Rydberg blockade on a king's graph with vacancies (22 atoms), at detuning Δ = 1.5

22 atoms sit on a square grid of spacing 1 (dots are empty):
  1  .  2  3  4
  5  6  7  8  9
 10 11 12  . 13
  . 14 15 16 17
 18 19 20 21 22
A radius of 1.6 blockades 54 pairs. No such pair may be doubly excited. In units of half the Rabi frequency, H = −Σ σˣᵢ − Δk on the allowed configurations, where k counts excited atoms and Δ = 1.5. Bound the lowest energy E₀.

Bounds, including those on Hψ/ψ, ⟨k⟩ and the cliques' levels, are rounded outwards (lower ones down, upper ones up). Widths come from the printed bounds.

Keeping the blockade only inside the cliques {1}, {2,3,7,8}, {4}, {5,6,10,11}, {9,13}, {12}, {14,15,19,20}, {16,17,21,22}, {18} enlarges the space, which can only lower the energy. Each clique is then a superatom whose drive grows as √size, with lowest level −(1.5 + √(2.25 + 4×4))/2 > −2.887, −(1.5 + √(2.25 + 4×2))/2 > −2.351 and −(1.5 + √(2.25 + 4×1))/2 = −2, so E₀ ≥ −4×2.887 − 2.351 − 4×2 = −21.899.

Off-diagonal elements are ≤ 0, so E₀ ≥ min Hψ/ψ for any ψ > 0 (Barta). The N(k) configurations with k excitations leave at most F(k) atoms free to be excited. Take ψ = 1.01ᵏ. Then Hψ/ψ (last column) is lowest for an excited set that leaves the most free:
k | N | such a set | its free atoms | F | −k/1.01 − 1.5k − 1.01F ≥
0 | 1 | {} | {1…22} | 22 | −22.22
1 | 22 | {1} | {2,3,4,7…22} | 19 | −21.69
2 | 177 | {1,10} | {2,3,4,7,8,9,12,13,15…22} | 16 | −21.15
3 | 662 | {1,10,18} | {2,3,4,7,8,9,12,13,15,16,17,20,21,22} | 14 | −21.62
4 | 1219 | {1,2,4,10} | {12,13,15…22} | 10 | −20.07
5 | 1124 | {1,2,4,10,18} | {12,13,15,16,17,20,21,22} | 8 | −20.54
6 | 566 | {1,2,4,10,12,13} | {18…22} | 5 | −20
7 | 156 | {1,2,4,10,12,13,18} | {20,21,22} | 3 | −20.47
8 | 21 | {1,2,4,10,12,13,18,20} | {22} | 1 | −20.94
9 | 1 | {1,2,4,10,12,13,18,20,22} | {} | 0 | −22.42
So this ψ gives E₀ ≥ −22.42. From above, ψ = 2.3ᵏ weights the rows by N×5.29ᵏ, mostly k = 4 (1.8%), k = 5 (8.9%), k = 6 (23.7%), k = 7 (34.6%), k = 8 (24.6%) and k = 9 (6.2%). The unrounded weights give ⟨k⟩ ≥ 6.892, so E₀ ≤ −(1.5 + 2/2.3)⟨k⟩ ≤ −16.33.

Now let ψ be any function of k. Barta gives E₀ ≥ −20.42 if every ratio r(k) = ψ(k+1)/ψ(k) has F(k)r(k) ≤ 20.42 − 1.5k − k/r(k−1). Rounding each down:
  r(0) = 20.42/22 → 0.928
  r(1) = (20.42 − 1.5 − 1/0.928)/19 → 0.939
  r(2) = (20.42 − 3 − 2/0.939)/16 → 0.955
  r(3) = (20.42 − 4.5 − 3/0.955)/14 → 0.912
  r(4) = (20.42 − 6 − 4/0.912)/10 → 1.003
  r(5) = (20.42 − 7.5 − 5/1.003)/8 → 0.991
  r(6) = (20.42 − 9 − 6/0.991)/5 → 1.073
  r(7) = (20.42 − 10.5 − 7/1.073)/3 → 1.132
  r(8) = (20.42 − 12 − 8/1.132)/1 → 1.352
and finally 20.42 − 13.5 − 9/1.352 ≈ 0.26 ≥ 0. This is a tridiagonal eigenproblem with squared off-diagonals (k+1)F(k) = 22, 38, 48, 56, 50, 48, 35, 24, 9. Rayleigh's upper bound replaces F(k) by its mean (k+1)N(k+1)/N(k), giving 22, 2²×177/22 ≈ 32.2, 3²×662/177 ≈ 33.7, 4²×1219/662 ≈ 29.5, 5²×1124/1219 ≈ 23.1, 6²×566/1124 ≈ 18.1, 7²×156/566 ≈ 13.5, 8²×21/156 ≈ 8.62, 9²×1/21 ≈ 3.86.

Barta's and Rayleigh's bounds, each optimized separately, with parameters counted after symmetry and widths relative to the 4.6791 that driving provably gains below −13.5:
  ψ(k), from the two tridiagonal eigenvalues (9 parameters): [−20.4118, −16.4351], 85%
  a factor per excited atom (22 parameters, 0.1 s): [−19.4161, −18.1669], 27%
  × a function of k (30 parameters, 0.3 s): [−18.7858, −18.1696], 13%
  × a factor per free atom (48 parameters, 3 s): [−18.2579, −18.1785], 1.7%
  × pair factors at distance 2 in the blockade graph (109 parameters, 21 s): [−18.2087, −18.1787], 0.64%
  eigenvector (all 3949 configurations): [−18.1792, −18.1791]

Eigenvectors also give E₀ ≥ −16.512 at Δ = 1.25 and −19.9521 at 1.75. By concavity in Δ, the ground state's ⟨k⟩ lies between 4(18.1791 − 16.512) = 6.6684 and 4(19.9521 − 18.1791) = 7.092.